Temple and Schur bounds for Cu₃Cr₂ as a fan of 3 triangles

Sites 1, 4 are Cr³⁺ (s = 3/2); sites 2, 3, 5 are Cu²⁺ (s = 1/2). H = Σ J Sᵢ·Sⱼ over 7 bonds (model values, cm⁻¹):
J = 100 on 2–5, 3–5
J = −22 on 2–3
J = −12 on 3–4
J = 11 on 1–5
J = 10 on 4–5
J = −10 on 1–2
Bound E(S), the lowest energy of total spin S, and find the ground state's spin.

Bounds are rounded outwards (lower ones down, upper ones up), and the terms of Schur's sum are rounded up. Errors and differences come from the printed numbers.

With S(…) summing spins, H is H₀ = −22 S₂·S₃ + 100 S(2,3)·S₅ plus V = −10 S₁·S₂ + 11 S₁·S₅ − 12 S₃·S₄ + 10 S₄·S₅. If S(2,3), S(2,3,5) and S(1,2,3,5) have spins a, b and c, H₀ has Kambe's levels ε = −61 a(a+1) + 50 b(b+1) − 21. Piece by piece,
  10 S₅·S(1,4) ≥ −10×(1/2)×(3 + 1) = −20
  −10 S₁·S₂ ≥ −10×(3/2)×(1/2) = −7.5
  S₁·S₅ ≥ −(1/2)×(3/2 + 1) = −1.25
  −12 S₃·S₄ ≥ −12×(1/2)×(3/2) = −9
Pairs in several pieces get their full J: 10 + 1 = 11 on 1–5. So V ≥ −20 − 7.5 − 1.25 − 9 = −37.75.

By Weyl, a sector's nth level is at least its nth ε − 37.75; ρ is this bound for n = 2. Its first Kambe state has ⟨H⟩ = η ≥ E, where each bond of V adds J × projection factors × the dot product of the groups it joins. V's squared elements w to other states follow from 6j symbols, and only nonzero ones are listed. Temple gives E ≥ η − Σw/(ρ − η) if η < ρ. The Schur complement gives E ≥ L if L < ρ and Σ w/(ε − 37.75 − L) ≤ η − L.

S = 7/2, 4 multiplets: (a, b, c) = (1, 1/2, 2) at ε = −105.5, (0, 1/2, 2) at 16.5, (1, 3/2, 2) at 44.5, (1, 3/2, 3) at 44.5.
  η = −105.5 − 10×(2/3)×(3/4) + 11×(−1/3)×(3/4) − 12×(1/6)×3 + 10×(−1/12)×3 = −121.75, and ρ = −21.25.
  To (0, 1/2, 2) at 16.5: w = (−10 + 12)²×3/16 = 0.75
  To (1, 3/2, 2) at 44.5: w = (−2×10 − 4×11 − 12 − 2×10)²×1/16 = 576
  To (1, 3/2, 3) at 44.5: w = (−12 − 2×10)²×3/16 = 192
  Temple: E ≥ −121.75 − 768.75/100.5 ≥ −129.40.
  Schur: L = −127.48 works, as 0.75/106.23 + 576/134.23 + 192/134.23 ≤ 0.0071 + 4.2912 + 1.4304 = 5.7287 ≤ 5.73.

S = 1/2, 6 multiplets: (a, b, c) = (1, 1/2, 1) at ε = −105.5, (1, 1/2, 2) at −105.5, (0, 1/2, 1) at 16.5, (0, 1/2, 2) at 16.5, …
  η = −105.5 − 10×(2/3)×(−5/4) + 11×(−1/3)×(−5/4) − 12×(−1/6)×(−5/2) + 10×(1/12)×(−5/2) = −299/3, between −99.667 and −99.666. The lowest ε is degenerate, so Weyl's E ≥ −143.25 stands.

S = 3/2, 8 multiplets: (a, b, c) = (1, 1/2, 1) at ε = −105.5, (1, 1/2, 2) at −105.5, (0, 1/2, 1) at 16.5, (0, 1/2, 2) at 16.5, …
  η = −105.5 − 10×(2/3)×(−5/4) + 11×(−1/3)×(−5/4) − 12×(−1/6)×(−1) + 10×(1/12)×(−1) = −1145/12, between −95.417 and −95.416. The lowest ε is degenerate, so Weyl's E ≥ −143.25 stands.

S = 5/2, 7 multiplets: (a, b, c) = (1, 1/2, 1) at ε = −105.5, (1, 1/2, 2) at −105.5, (0, 1/2, 1) at 16.5, (0, 1/2, 2) at 16.5, …
  η = −105.5 − 10×(2/3)×(−5/4) + 11×(−1/3)×(−5/4) − 12×(−1/6)×(3/2) + 10×(1/12)×(3/2) = −265/3, between −88.334 and −88.333. The lowest ε is degenerate, so Weyl's E ≥ −143.25 stands.

Diagonalization certifies −126.251 ≤ E(7/2) ≤ −126.250. Errors from that upper end, relative to η − E ≈ −121.75 + 126.25 = 4.5, with Schur and Ritz keeping the lowest Kambe states exactly:
  Weyl: ≥ −143.25 (378%)
  Temple: ≥ −129.40 (70%)
  1 state: ≥ −127.48 (27%), ≤ −121.75 (100%)
  2 states: ≥ −127.48 (27%), ≤ −121.75 (100%)
Second-order perturbation theory, −121.75 − 0.75/122 − 576/150 − 192/150 ≈ −126.88, is too low by 14% of η − E.

For other spins Weyl gives E(9/2) ≥ 6.75 from (1, 3/2, 3). That leaves S = 1/2, 3/2, 5/2 and 7/2 open. With every sector diagonalized, E(7/2) ≤ −126.25 and any other spin has E ≥ −119.472, so 7/2 is lowest, by at least 6.778 cm⁻¹.